Density-matrix conditions for a 10-site piece of the triangular lattice in the attractive Hubbard model

The sites, with one orbital each, lie on a triangular grid:

 1   2   3   4   5
   6   7       8
 9  10

The 15 nearest-neighbour bonds are 1–2–3–4–5, 6–7, 9–10, 1–6, 2–6, 2–7, 3–7, 4–8, 5–8, 6–9, 6–10 and 7–10. The Hamiltonian is H = −t Σ hᵢⱼ + U Σ nᵢ↑nᵢ↓, where hᵢⱼ = Σσ (c†ᵢσ cⱼσ + h.c.) hops along a bond. Here t = −1 and U = −4, so energies are in units of |t|.

We bound E₀, the lowest energy of this finite lattice model with 11 electrons and any spin, by minimizing ⟨H⟩ under conditions that every two-electron density matrix obeys. The dual solutions are verified in interval arithmetic.

Bounds are rounded outwards (lower ones down, upper ones up, after a tiny safety margin that can shift even round values). Gaps, gains and their percentages come from the printed numbers.

The one-electron levels are −2.020, −1.712, −1.450, −1 (twice), −0.360, 0.647, 1.251, 2.171 and 3.473, so 11 free electrons leave an open shell, with one in the orbital at −0.360. The best determinant found gives E₀ ≤ −27.547 and a Lanczos vector of spin 1/2 over 52,920 determinants gives E₀ ≤ −28.957, a correlation energy of 1.410.

Averaged over spin rotations and the symmetry (5↔8), the one- and two-electron density matrices have 1883 distinct entries, which fix ⟨H⟩ and are tied by ⟨Σnᵢ⟩ = 11 and ⟨c†c(Σnᵢ − 11)⟩ = 0. Condition D asks for ⟨A†A⟩ ≥ 0 for every combination A of products cc, which gives blocks of 55 singlet and 45 triplet pairs. Alone, it lets all 55 electron pairs take the ground state of two electrons with the one-body terms divided by 10. That energy is at least −4.0346 for a singlet and −0.3732 for a triplet, so E₀ ≥ 55×(−4.0346) = −221.9030. This puts 4.54 electrons in one orbital.

Q does the same for c†c†, and G for c†c less a constant, with 100 charge and 100 spin operators. T1 and T2 ask for ⟨A†A + AA†⟩ ≥ 0 with A made of ccc or of c†cc, in which three-electron terms cancel. Here their terms lie on at most two sites or on one of the 23 connected triples. Symmetry splits the blocks further.

conditions | largest block | seconds | E₀ ≥ | gap/correlation energy
DQ | 46 | 2.9 | −149.079 | 8519%
DG | 82 | 4.8 | −30.243 | 91%
DQG | 82 | 5.7 | −30.175 | 86%
DQG + T1 | 116 | 6.7 | −30.084 | 80%
DQG + T2 terms within a bond | 90 | 4.8 | −30.157 | 85%
DQG + T2 terms on any two sites | 228 | 6.6 | −29.976 | 72%
DQG + T1 + T2 | 357 | 21 | −29.837 | 62%

The optima found violate the missing conditions by these lowest eigenvalues, for A with a unit vector of coefficients over distinct products of spin orbitals.

optimum | Q (singlet, triplet) | G (charge, spin) | T1 (spin ½, 3/2) | T2 (spin ½, 3/2)
D | −2.5, −2.5 | −15, −20 | −3.4, −3.4 | −20, −20
DQ | imposed | −3.5, −3.5 | −0.48, −0.40 | −3.5, −3.5
DG | −0.11, −0.047 | imposed | −0.056, −0.024 | −0.073, −0.046
DQG | imposed | imposed | −0.040, −0.018 | −0.056, −0.042
DQG + T1 | imposed | imposed | imposed | −0.046, −0.023

A most violated T2 operator at the DQG optimum has 0.2%, 66.4% and 33.4% of its weight on one, two and three sites. Of the 0.338 that T1 and T2 gain together, T1 alone brings 27% and T2 within bonds 5%. Taking one block out of DQG lowers its unrounded bound by 118.658 for G's spin block, 0.155 for D's singlets, 0.066 for G's charge block, 0.029 for Q's singlets and 0.006 for Q's triplets, and by under 0.001 for D's triplets. Some of the uncertified optimal moments compare with the symmetry-averaged trial state's as follows.

moment | DQ | DQG | all five | trial state
⟨n₁⟩ | 1.056 | 0.714 | 0.692 | 0.563
⟨n₂⟩ | 1.140 | 1.295 | 1.309 | 1.368
⟨n₃⟩ | 1.088 | 0.839 | 0.824 | 0.797
⟨n₄⟩ | 1.109 | 1.175 | 1.192 | 1.184
⟨n₅⟩ | 1.076 | 1.229 | 1.221 | 1.249
⟨n₁↑n₁↓⟩ | 3.824 | 0.263 | 0.248 | 0.169
⟨n₂↑n₂↓⟩ | 3.569 | 0.535 | 0.527 | 0.536
⟨n₃↑n₃↓⟩ | 3.724 | 0.314 | 0.297 | 0.232
⟨n₄↑n₄↓⟩ | 3.664 | 0.479 | 0.474 | 0.435
⟨n₅↑n₅↓⟩ | 3.769 | 0.518 | 0.508 | 0.502
⟨h₁₂⟩ | −0.104 | −0.965 | −0.967 | −0.972
⟨h₁₆⟩ | −0.111 | −0.857 | −0.850 | −0.852
⟨h₂₃⟩ | −0.102 | −0.776 | −0.778 | −0.738
⟨h₂₆⟩ | −0.098 | −0.620 | −0.626 | −0.608
⟨h₂₇⟩ | −0.088 | −0.677 | −0.682 | −0.781
⟨S₁·S₂⟩ | −0.004 | −0.056 | −0.060 | −0.060
⟨S₁·S₆⟩ | −0.005 | −0.045 | −0.049 | −0.049
⟨S₂·S₃⟩ | −0.004 | −0.038 | −0.043 | −0.036
⟨S₂·S₆⟩ | −0.004 | −0.025 | −0.032 | −0.030
natural occupation 5 | 1.116 | 1.743 | 1.716 | 1.841
natural occupation 6 | 1.056 | 1.137 | 1.156 | 1.017
natural occupation 7 | 1.000 | 0.255 | 0.269 | 0.196

As the electron number N varies, the first three rungs give these lower bounds.

N | best determinant | trial spin | E₀ ≤ | DQ | DG | DQG | last gap/correlation energy
7 | −18.263 | 1/2 | −19.119 | −85.651 | −20.280 | −20.264 | 134%
8 | −21.424 | 0 | −22.448 | −113.581 | −22.890 | −22.870 | 41%
9 | −22.960 | 1/2 | −24.148 | −145.400 | −25.436 | −25.410 | 106%
10 | −25.980 | 0 | −27.403 | −180.001 | −27.916 | −27.883 | 34%
11 | −27.547 | 1/2 | −28.957 | −149.079 | −30.243 | −30.175 | 86%
12 | −30.266 | 0 | −31.908 | −121.564 | −32.419 | −32.294 | 24%
13 | −31.474 | 1/2 | −32.946 | −97.823 | −34.288 | −33.999 | 72%